Free energy of a spin-1/2 Heisenberg cluster on a Möbius ladder of 5 rungs

Quantum spins a, b, c, d, e, f, g, h, i, j of size 1/2 have H = ΣJ S·S′ = a·b + c·d + e·f + g·h + i·j + 2 (a·f + a·j + b·c + b·g + c·h + d·e + d·i + e·j + f·g + h·i). With ħ and Boltzmann's constant 1, bound F = −T ln Z at T = 2.

Bounds are rounded outwards (lower ones down, upper ones up), and the gaps between them come from the printed numbers.

There are 2¹⁰ = 1024 states. With X = S(S + 1) = 3/4, the means mₙ of Hⁿ over them are m₁ = 0, m₂ = ΣJ²XX′/3 = (5×(3/4)² + 10×4×(3/4)²)/3 = 135/16 and, with no triangles, m₃ = −ΣJ³XX′/6 = −(5×(3/4)² + 10×8×(3/4)²)/6 = −255/32. Exact integer traces give the next ones as 50805/256, −144375/256, 31660635/4096, −320441205/8192.

Adding angular momenta, a·b ≥ −3/4, 2 f·(a + g) ≥ −2, 2 j·(a + e) ≥ −2, 2 b·(c + g) ≥ −2, c·d ≥ −3/4, 2 h·(c + i) ≥ −2, 2 d·(e + i) ≥ −2, e·f ≥ −3/4, g·h ≥ −3/4 and i·j ≥ −3/4, so H ≥ −55/4. Parallel spins give the ceiling 25/4.

Z/1024 is the mean over the spectrum of φ(x) = exp(−(1/2)x), whose derivatives alternate in sign. A Gauss, Radau or Lobatto rule replaces the spectrum by a few weighted nodes with the same first K moments. It fixes none, one or both of those two ends as nodes, and the others are the roots of an orthogonal polynomial. By Hermite's remainder it overestimates Z if it has a node at −55/4, and otherwise underestimates it.
K = 2: Radau gives (27/632) φ(−55/4) + (605/632) φ(27/44) ≈ 41.34 + 0.70, so F ≥ −21.341.
   Radau gives (125/152) φ(−27/20) + (27/152) φ(25/4) ≈ 1.615 + 0.008, so F ≤ −14.831.
K = 3: Lobatto gives 0.01525 φ(−55/4) + 0.8537 φ(−177/248) + 0.1310 φ(25/4) ≈ 14.76 + 1.22 + 0.01, so F ≥ −19.407.
   Gauss, from the roots of 144x² + 136x − 1215, gives 0.4198 φ(−3.415) + 0.5802 φ(2.471) ≈ 2.315 + 0.169, so F ≤ −15.682.
K = 4: Radau, from the roots of 19312x² − 4240x − 149151, gives 0.0038744 φ(−55/4) + 0.5081 φ(−2.671) + 0.4880 φ(2.891) ≈ 3.750 + 1.932 + 0.115, so F ≥ −17.378.
   Radau, from the roots of 4208x² + 14192x − 21711, gives 0.25578 φ(−4.5153) + 0.6846 φ(1.143) + 0.05962 φ(25/4) ≈ 2.4454 + 0.3866 + 0.0026, so F ≤ −15.946.
K = 5: Lobatto, from the roots of 771632x² + 1679968x − 4639569, gives 0.001552 φ(−55/4) + 0.3334 φ(−3.771) + 0.6182 φ(1.594) + 0.04688 φ(25/4) ≈ 1.502 + 2.197 + 0.279 + 0.002, so F ≥ −16.626.
   Gauss, from the roots of x³ + 2.58308x² − 21.0813x − 13.8260, gives 0.1211 φ(−5.805) + 0.5992 φ(−0.6200) + 0.2797 φ(3.842) ≈ 2.206 + 0.817 + 0.041, so F ≤ −16.102.
K = 6: Radau, from the roots of x³ + 0.90527x² − 20.713x − 0.86785, gives 0.00055882 φ(−55/4) + 0.17886 φ(−5.007) + 0.59658 φ(−0.04183) + 0.22400 φ(4.144) ≈ 0.541 + 2.187 + 0.609 + 0.028, so F ≥ −16.290.
   Radau, from the roots of x³ + 5.9468x² − 9.7366x − 31.181, gives 0.06468 φ(−6.705) + 0.4737 φ(−1.810) + 0.4329 φ(2.569) + 0.02868 φ(25/4) ≈ 1.848 + 1.171 + 0.120 + 0.001, so F ≤ −16.151.

Twenty traces took 0.8 s. Gaps are relative to −T ln 1024 − F, which is 2.32 at the last row's midpoint, and K = 11 is skipped.
K | F ≥ | F ≤ | gap
6 | −16.290 | −16.151 | 6.0%
7 | −16.207 | −16.170 | 1.6%
8 | −16.1851 | −16.1764 | 0.38%
9 | −16.1795 | −16.1777 | 0.078%
10 | −16.17847 | −16.17811 | 0.016%
12 | −16.1781894 | −16.1781800 | 0.00041%
13 | −16.1781826 | −16.1781814 | 5.2×10⁻⁵%
For the lower bound at K = 6, the bond-by-bond floor −75/4 gives −16.533, and the floor −10.17 from a certified diagonalization gives −16.213.

The susceptibility has χT = tr M²e^(−H/T)/Z, with M = ΣSᶻ. The same rules bound that trace, on the spectrum weighted by M², and it is divided by the opposite bound on Z. The mean of M² over all states is ΣX/3 = 5/2, that of M²H is (2/9)ΣJXX′ = 25/8, and higher powers of H give 745/32, 7285/128, 258645/512, 2766425/2048. With K = 12:
T | F ≥ | F ≤ | χT ≥ | χT ≤
8 | −55.999 | −55.998 | 2.127 | 2.128
4 | −28.851 | −28.850 | 1.792 | 1.793
2 | −16.179 | −16.178 | 1.244 | 1.245
1 | −11.39 | −11.37 | 0.57 | 0.60
1/2 | −11.10 | −10.25 | 0.03 | 2.09